Ising model on the bcc lattice, with J₁, J₃ and Y

The infinite bcc lattice consists of the integer points (x, y, z) with all three coordinates even or all odd, with metric R² = x² + y² + z². Each site has a spin σ = ±1, and H = Σ J σᵢσⱼ + Σ Y σᵢσⱼσₖσₗ, counting each pair once, with couplings labelled by symmetry class. Y acts on every image of the tetrahedron (0,0,0), (2,0,0), (1,−1,1), (1,1,1) (6 per site).

class | R² | example | pairs per site
1 | 3 | (0,0,0) to (1,1,1) | 4
3 | 8 | (0,0,0) to (2,2,0) | 6

Bound the ground-state energy per site, E₀, for (J₁, J₃, Y) = (20, 21, −2), (−4, 3, −1), (6, 3, 1), (6, 1, 1) and (8, 3, 3).

With spatial averages C = ⟨σᵢσⱼ⟩ and U = ⟨σᵢσⱼσₖσₗ⟩, the energy per site is E = 4J₁C₁ + 6J₃C₃ + 6YU. An inequality that holds in every state of a small cluster can be averaged over all the cluster's symmetry images. That makes it a linear constraint on these moments in any configuration, periodic or not. Below, a, b, c, … are the values on a cluster's sites, in order, and brackets give the classes of their pairs. Each step adds a constraint that the last optimum violates, and minimizes E again. The steps were picked from a wider search, with the final certificate known.

For (20, 21, −2), E = 80C₁ + 126C₃ − 12U. Term by term, E ≥ −218 at the moments (C₁, C₃, U) = (−1, −1, 1).
On the equilateral triangle a (2,0,0), b (0,2,0), c (0,0,2) [all pairs in class 3], ⟨(a+b+c)²⟩ = 3 + 6C₃ ≥ 1, as the sum is odd, so L₁ = 1 + 3C₃ ≥ 0. It was −2 at the last optimum; now linear programming gives E ≥ −134 at (−1, −1/3, 1).
On the triangle a (0,0,0), b (2,2,0), c (1,1,1) [ac, bc in class 1; ab in 3], (a+b+c)² ≥ 1 gives L₂ = 1 + 2C₁ + C₃ ≥ 0. It was −4/3; now E ≥ −242/3 at (−1/3, −1/3, 1).
On the centred tetrahedron a (0,0,0), b (2,2,0), c (1,1,1), d (2,0,2), e (0,2,2) [ac, bc, cd, ce in 1; ab, ad, ae, bd, be, de in 3], ⟨(a+b+c+d+e)²⟩ = 5 + 8C₁ + 12C₃ ≥ 1, so L₃ = 1 + 2C₁ + 3C₃ ≥ 0. It was −2/3; now E ≥ −54 at (0, −1/3, 1).
On a (1,1,−1), b (0,0,0), c (2,0,0), d (0,2,0), e (1,1,1), add these lines, whose means follow the arrows:
  cd → C₃
  −(abce + abde) → −2U
Over 2⁵ states the least sum is −1, so L₄ = 1 + C₃ − 2U ≥ 0. It was −4/3; now E ≥ −46 at (−1/2, 0, 1/2).
The certificate is E + 46 = 40L₃ + 6L₄, in which no term is negative. From above, a search of periodic cells suggests σ = −1 only at (0,0,0), (2,0,0), (1,1,1), (1,3,1), with periods (2,2,2), (2,−2,2), (−2,2,2) (8-site cell). Per cell 16 of 32 and 32 of 48 pairs are antiparallel, and the moments are (0, −1/3, 1/3), so E₀ = −46.
Relative to the ordering energy (a uniformly random configuration’s energy minus this one’s), 46, the gap went 374%, 191%, 75%, 17%, 0, and dropping one constraint reopens it to 58% (L₃) or 17% (L₄). The simpler choice of σ = −1 only where 3x − z ≡ 0, 2 mod 8 (4-site cell) has moments (−1/2, 0, 1/3), so the certificate's nonzero term is L₄ = 1/3, and it lies 6·(1/3) = 2 above the lower bound.

For (−4, 3, −1), E = −16C₁ + 18C₃ − 6U. With L₁ to L₄, E ≥ −24 at (1, −1/3, 1/3).
On the sites of L₂, (a+b−c)² ≥ 1 gives L₅ = 1 − 2C₁ + C₃ ≥ 0. It was −4/3; now E ≥ −40/3 at (1/3, −1/3, 1/3).
On the sites of L₃, ⟨(a+b−c+d+e)²⟩ = 5 − 8C₁ + 12C₃ ≥ 1, so L₆ = 1 − 2C₁ + 3C₃ ≥ 0. It was −2/3; now E ≥ −11 at (1/2, 0, 1/2).
On a (0,0,0), b (2,0,0), c (0,2,0), d (−1,1,1), e (1,1,1), f (0,0,2), add:
  2ae − 2be − 3(cd + ce + df + ef) → −12C₁
  6cf + 2(bc + bf) → 10C₃
  ac + af − 2ab → 0, in a further class 2, with R² = 4
  −3(acde + adef) → −6U
Over 2⁶ states the least sum is −8, so L₇ = 4 − 6C₁ + 5C₃ − 3U ≥ 0. It was −1/2; now E ≥ −112/11 at (4/11, −1/11, 5/11).
On a (0,0,0), b (2,0,0), c (0,2,0), d (1,−1,1), e (−1,1,1), f (1,1,1), g (0,0,2), add:
  4af − 2fg − 3(bd + bf + ce + cf + dg + eg) → −16C₁
  6(bg + cg) + 4bc → 16C₃
  2ag − (ab + ac) → 0, in class 2
  −3(abdf + acef + adfg + aefg) → −12U
Over 2⁷ states the least sum is −12, so L₈ = 3 − 4C₁ + 4C₃ − 3U ≥ 0. It was −2/11; now E ≥ −10 at (1/2, 0, 1/3).
The certificate is E + 10 = L₅ + 3L₆ + 2L₈. Take σ = −1 only where x − z ≡ 0, 2 mod 8 (4-site cell). Per cell 4 of 16 and 12 of 24 pairs are antiparallel, which matches the optimum, so E₀ = −10.
Relative to the ordering energy, 10, the gap went 140%, 33%, 10%, 1.8%, 0, and dropping one constraint reopens it to 20% (L₆) or 1.8% (L₈). Dropping just L₅ costs nothing. For general couplings the multipliers are 2Y − 3J₁ − 3J₃ on L₅, J₁ + 3J₃ + 2Y on L₆ and −2Y on L₈. Varying Y alone, the proof holds for −3/2 ≤ Y ≤ 0.

For (6, 3, 1), E = 24C₁ + 18C₃ + 6U. With L₁ to L₈, E ≥ −18 at (−1/2, 0, −1).
On the tetrahedron a (0,0,0), b (2,0,0), c (1,−1,1), d (1,1,1), add:
  ac + ad + bc + bd → 4C₁
  2abcd → 2U
Over 2⁴ states the least sum is −2, so L₉ = 1 + 2C₁ + U ≥ 0. It was −1; now E ≥ −12 at (−1/2, 0, 0).
On a (1,1,−1), b (0,0,0), c (2,0,0), d (0,2,0), e (1,−1,1), f (−1,1,1), g (1,1,1), k (0,0,2), l (2,2,2), add:
  6(bg + cg + dg + gk + gl) + 4(ab + be + bf) + 3(ac + ad + ce + df + ek + fk) → 60C₁
  6(cd + ck + cl + dk + dl + kl) + 2(ae + af + ef) → 42C₃
  3(abcg + abdg + bceg + bdfg + begk + bfgk) → 18U
Over 2⁹ states the least sum is −24, so L₁₀ = 4 + 10C₁ + 7C₃ + 3U ≥ 0. It was −1; now E ≥ −10 at (−1/2, 0, 1/3).
The certificate is E + 10 = L₂ + L₃ + 2L₁₀. Take σ = −1 only where 3x − z ≡ 0, 2 mod 8 (4-site cell). Per cell 12 of 16 and 12 of 24 pairs are antiparallel, which matches the optimum, so E₀ = −10.
Relative to the ordering energy, 10, the gap went 80%, 20%, 0, and dropping one constraint reopens it to 1.5% (L₂), 4.0% (L₃) or 20% (L₁₀). As C₁ = −1/2 + (3/4)L₂ − (1/4)L₃, any configuration within ε of E₀ has −1/2 − (1/4)ε ≤ C₁ ≤ −1/2 + (3/4)ε.

For (6, 1, 1), E = 24C₁ + 6C₃ + 6U. With L₁ to L₁₀, E ≥ −12 at (−1, 1, 1).
The certificate is E + 12 = 6L₂ + 6L₉. Take σ = −1 only where x ≡ 0 mod 2 (2-site cell, B2 order). Per cell 8 of 8 and 0 of 12 pairs are antiparallel, which matches the optimum, so E₀ = −12.
Relative to the ordering energy, 12, dropping one constraint reopens the gap to 17% (L₂) or 67% (L₉). For general couplings the multipliers are 6J₃ on L₂, 6Y on L₉ and 4J₁ − 12J₃ − 12Y on (1 + C₁). Varying Y alone, the proof holds for 0 ≤ Y ≤ 1.

For (8, 3, 3), E = 32C₁ + 18C₃ + 18U. With L₁ to L₁₀, E ≥ −144/7 at (0, −1/7, −1).
On a (1,1,−1), b (0,0,0), c (2,0,0), d (0,2,0), e (2,2,0), f (1,−1,1), g (−1,1,1), k (1,1,1), l (3,1,1), m (1,3,1), o (0,0,2), p (2,0,2), r (0,2,2), s (2,2,2), t (1,1,3), add:
  5(bk + ck + dk + ek + ko + kp + kr + ks) + 3(ab + ac + ad + ae + bf + bg + cf + cl + dg + dm + el + em + fo + fp + go + gr + lp + ls + mr + ms + ot + pt + rt + st) → 112C₁
  3(af + ag + al + am + fg + fl + ft + gm + gt + lm + lt + mt) + 2(be + bp + br + cd + co + cs + do + ds + ep + er + os + pr) → 60C₃
  3(abck + abdk + acek + adek + bcfk + bdgk + bfko + bgko + cekl + cfkp + cklp + dekm + dgkr + dkmr + ekls + ekms + fkop + gkor + klps + kmrs + kopt + kort + kpst + krst) → 72U
Over 2¹⁵ states the least sum is −44, so L₁₁ = 11 + 28C₁ + 15C₃ + 18U ≥ 0. It was −64/7; now E ≥ −368/29 at (−16/29, 5/29, 3/29).
On the sites of L₁₁, add:
  18(bk + ck + dk + ek + ko + kp + kr + ks) + 8(ab + ac + ad + ae + bf + bg + cf + cl + dg + dm + el + em + fo + fp + go + gr + lp + ls + mr + ms + ot + pt + rt + st) → 336C₁
  10(be + bp + br + cd + co + cs + do + ds + ep + er + os + pr) + 2(af + ag + al + am + fg + fl + ft + gm + gt + lm + lt + mt) → 144C₃
  4(ak + fk + gk + kl + km + kt) − 2(bc + bd + bo + ce + cp + de + dr + es + op + or + ps + rs) → 0, in class 2
  7(abck + abdk + acek + adek + bcfk + bdgk + bfko + bgko + cekl + cfkp + cklp + dekm + dgkr + dkmr + ekls + ekms + fkop + gkor + klps + kmrs + kopt + kort + kpst + krst) → 168U
Over 2¹⁵ states the least sum is −120, so L₁₂ = 5 + 14C₁ + 6C₃ + 7U ≥ 0. It was −28/29; now E ≥ −112/9 at (−2/9, −5/27, −1/9).
On a cluster of 19 sites, optimized weights (not listed), checked on all 2¹⁹ states, give L₁₃ = 11 + 28C₁ + 18C₃ + 15U ≥ 0. It was −2/9; now E ≥ −604/49 at (−11/49, −1/7, −1/7).
The certificate is E + 604/49 = (18/49)L₁₁ + (24/49)L₁₂ + (26/49)L₁₃. Take σ = −1 only where x − z ≡ 0 mod 4 (2-site cell). Per cell 4 of 8 and 8 of 12 pairs are antiparallel, and the moments are (0, −1/3, −1/3), so −604/49 ≤ E₀ ≤ −12. The gap, (24/49)·(2/3) = 16/49, comes from L₁₂ = 2/3. The search did not close it.
Relative to the ordering energy, 12, the gap went 71%, 5.7%, 3.7%, 2.7%, and dropping one constraint widens it to 12% (L₁₁), 5.7% (L₁₂) or 3.7% (L₁₃). The simpler choice of σ = +1 everywhere has moments (1, 1, 1), so the certificate's nonzero terms are L₁₁ = 72, L₁₂ = 32 and L₁₃ = 72, and it lies (18/49)·72 + (24/49)·32 + (26/49)·72 = 3936/49 above the lower bound.

The searches whose results were kept took 4 s.